The equation of state of the spinless t–V model on a chain with triangles, four-rings and four sites per cell

Spinless fermions move on an infinite one-dimensional lattice with sites A, B, C and D in each cell. Each cell's bonds, with the far end's cell offset in brackets, are of five types:
  α: A–B, A–D
  β: A–C
  γ: B–D
  δ: A–A(1)
  ζ: B–D(1), D–B(1)
Coordination numbers are 5 for A, 4 for B and D, and 1 for C.

  H = Σ_bonds [−t T_ij + V n_i n_j],

with T_ij = c†_i c_j + h.c. and n_i = c†_i c_i. Here t = 1 and V = 2. Let e(n) be the ground-state energy per site at n fermions per site. What do bounds on it prove about the chemical potential, the charge gap at n = 1/4 and phase separation?

Bounds are rounded outwards (lower ones down, upper ones up), the lines' intercepts down and trial values Φ up. Percentages come from the printed numbers.

Lower bounds come from Anderson's argument. In a symmetry-averaged state equivalent terms have equal means, so one cell of H − μ Σ n_i has the same mean as any cluster operator h with the same total coefficient for each type of term. That mean is at least the lowest level of h over all particle numbers. The equivalent sites are B ~ D. The coefficients are optimized on the sites A0 B0 C0 D0 A1 B1, and then on A0 B0 D0 A1 B1 C1 D1 A2 B2 D2 A3 B3 D3, in 2 s a point. Sites are named by position, so B1 is site B of cell 1. Upper bounds are from matrix-product states of bond dimension up to 56. The gap between the two is given relative to the energy that the upper bound gains over uncorrelated sites, filled at random.

At n = 1/4, with sites numbered from 1 as listed, the coefficients on six sites, at μ = −0.69, round to
  h = −0.7 T_12 − 0.47 T_14 − 0.83 T_56 − T_13 − T_24 − T_15 − 2 T_46 + 1.19 n_1 n_2 + 2.06 n_1 n_4 + 0.75 n_5 n_6 + 2 n_1 n_3 + 2 n_2 n_4 + 2 n_1 n_5 + 4 n_4 n_6 + 0.47 n_1 + 0.22 n_5 − 0.48 n_2 + 1.23 n_4 + 0.63 n_6 + 0.69 n_3.
With 0, 1, 2, … fermions the lowest levels are about 0.00, −2.085, −2.086, −1.71, −0.19, 6.43, 16.76. The proved minimum gives e ≥ [−2.0861 − 0.69]/4 ≥ −0.695. A separate certificate, not shown, has less rounded coefficients, and its own minimum over all particle numbers gives −0.694.

The table's other lower bounds, including all those on 13 sites, come from separate certificates that are not shown. Unless stated otherwise, what follows uses the better lower bound in each row. Each certificate holds at every density, as a line of slope μ below e(n).
n | lower bound, 6 sites | lower bound, 13 sites | upper bound | uncorrelated sites | gap | the better bound's line
1/8 | −0.511 | −0.427 | −0.404 | 0.055 | 5.0% | −0.16 − 2.137n
1/4 | −0.694 | −0.529 | −0.487 | 0.219 | 5.9% | −0.414 − 0.461n
3/8 | −0.755 | −0.528 | −0.491 | 0.492 | 3.8% | −0.707 + 0.475n
1/2 | −0.629 | −0.386 | −0.352 | 0.875 | 2.8% | −1.671 + 2.569n
7/12 | −0.379 | −0.105 | −0.042 | 1.191 | 5.1% | −2.518 + 4.135n
5/8 | −0.232 | 0.084 | 0.143 | 1.367 | 4.8% | −3.069 + 5.044n
3/4 | 0.651 | 0.860 | 0.901 | 1.969 | 3.8% | −4.897 + 7.676n
5/6 | 1.485 | 1.599 | 1.630 | 2.431 | 3.9% | −6.86 + 10.15n
7/8 | 1.919 | 2.026 | 2.046 | 2.680 | 3.2% | −7.009 + 10.325n
Exactly, e(0) = 0 and e(1) = 3.5.

Since e is convex, its slopes on either side of n lie between those of any chords to a lower and a higher density. The best chords give:
  n = 1/8: μ ≥ (−0.427 − 0)/0.125 ≥ −3.42 and μ ≤ (−0.487 + 0.427)/0.125 ≤ −0.48
  n = 1/4: μ ≥ (−0.529 + 0.404)/0.125 ≥ −1.00 and μ ≤ (−0.491 + 0.529)/0.125 ≤ 0.31
  n = 3/8: μ ≥ (−0.528 + 0.487)/0.125 ≥ −0.33 and μ ≤ (−0.352 + 0.528)/0.125 ≤ 1.41
  n = 1/2: μ ≥ (−0.386 + 0.491)/0.125 ≥ 0.84 and μ ≤ (−0.042 + 0.386)/(1/12) ≤ 4.13
  n = 7/12: μ ≥ (−0.105 + 0.352)/(1/12) ≥ 2.96 and μ ≤ (0.143 + 0.105)/(1/24) ≤ 5.96
  n = 5/8: μ ≥ (0.084 + 0.352)/0.125 ≥ 3.48 and μ ≤ (0.901 − 0.084)/0.125 ≤ 6.54
  n = 3/4: μ ≥ (0.860 − 0.143)/0.125 ≥ 5.73 and μ ≤ (1.630 − 0.860)/(1/12) ≤ 9.24
  n = 5/6: μ ≥ (1.599 − 0.901)/(1/12) ≥ 8.37 and μ ≤ (2.046 − 1.599)/(1/24) ≤ 10.73
  n = 7/8: μ ≥ (2.026 − 1.630)/(1/24) ≥ 9.50 and μ ≤ (3.5 − 2.026)/0.125 ≤ 11.80
The charge gap at n = 1/4, the jump of the slope, is at most 0.31 + 1.00 = 1.31. Chords cannot show that it is positive.

If two densities coexist, e is linear between them. That rules out these pairs, and any that enclose them:
  0 and 1/4: mixed with weights 1/2 and 1/2, they have energy at least −0.265, but e(1/8) ≤ −0.404;
  1/8 and 3/8: mixed with weights 1/2 and 1/2, they have energy at least −0.478, but e(1/4) ≤ −0.487;
  1/4 and 1/2: mixed with weights 1/2 and 1/2, they have energy at least −0.458, but e(3/8) ≤ −0.491;
  3/8 and 7/12: mixed with weights 2/5 and 3/5, they have energy at least −0.275, but e(1/2) ≤ −0.352;
  1/2 and 3/4: mixed with weights 1/2 and 1/2, they have energy at least 0.237, but e(5/8) ≤ 0.143;
  5/8 and 5/6: mixed with weights 2/5 and 3/5, they have energy at least 0.993, but e(3/4) ≤ 0.901;
  3/4 and 7/8: mixed with weights 1/3 and 2/3, they have energy at least 1.637, but e(5/6) ≤ 1.630;
  5/6 and 1: mixed with weights 3/4 and 1/4, they have energy at least 2.074, but e(7/8) ≤ 2.046.

At a given μ the density minimizes e − μn. A line a + sn and a trial value Φ of e − μn then require a + (s − μ)n ≤ Φ.
  At μ = 0.5 the state with n = 3/8 reaches −0.678, so n ≥ (−0.678 + 0.414)/(−0.461 − 0.5) ≥ 0.27 and n ≤ (−0.678 + 1.671)/(2.569 − 0.5) ≤ 0.48.
  At μ = 3 the state with n = 1/2 reaches −1.852, so n ≥ (−1.852 + 0.707)/(0.475 − 3) ≥ 0.45 and n ≤ (−1.852 + 2.518)/(4.135 − 3) ≤ 0.59.
  At μ = 5.5 the state with n = 5/8 reaches −3.294, so n ≥ (−3.294 + 2.518)/(4.135 − 5.5) ≥ 0.56 and n ≤ (−3.294 + 4.897)/(7.676 − 5.5) ≤ 0.74.
  At μ = 8 the state with n = 3/4 reaches −5.099, so n ≥ (−5.099 + 3.069)/(5.044 − 8) ≥ 0.68 and n ≤ (−5.099 + 6.860)/(10.15 − 8) ≤ 0.82.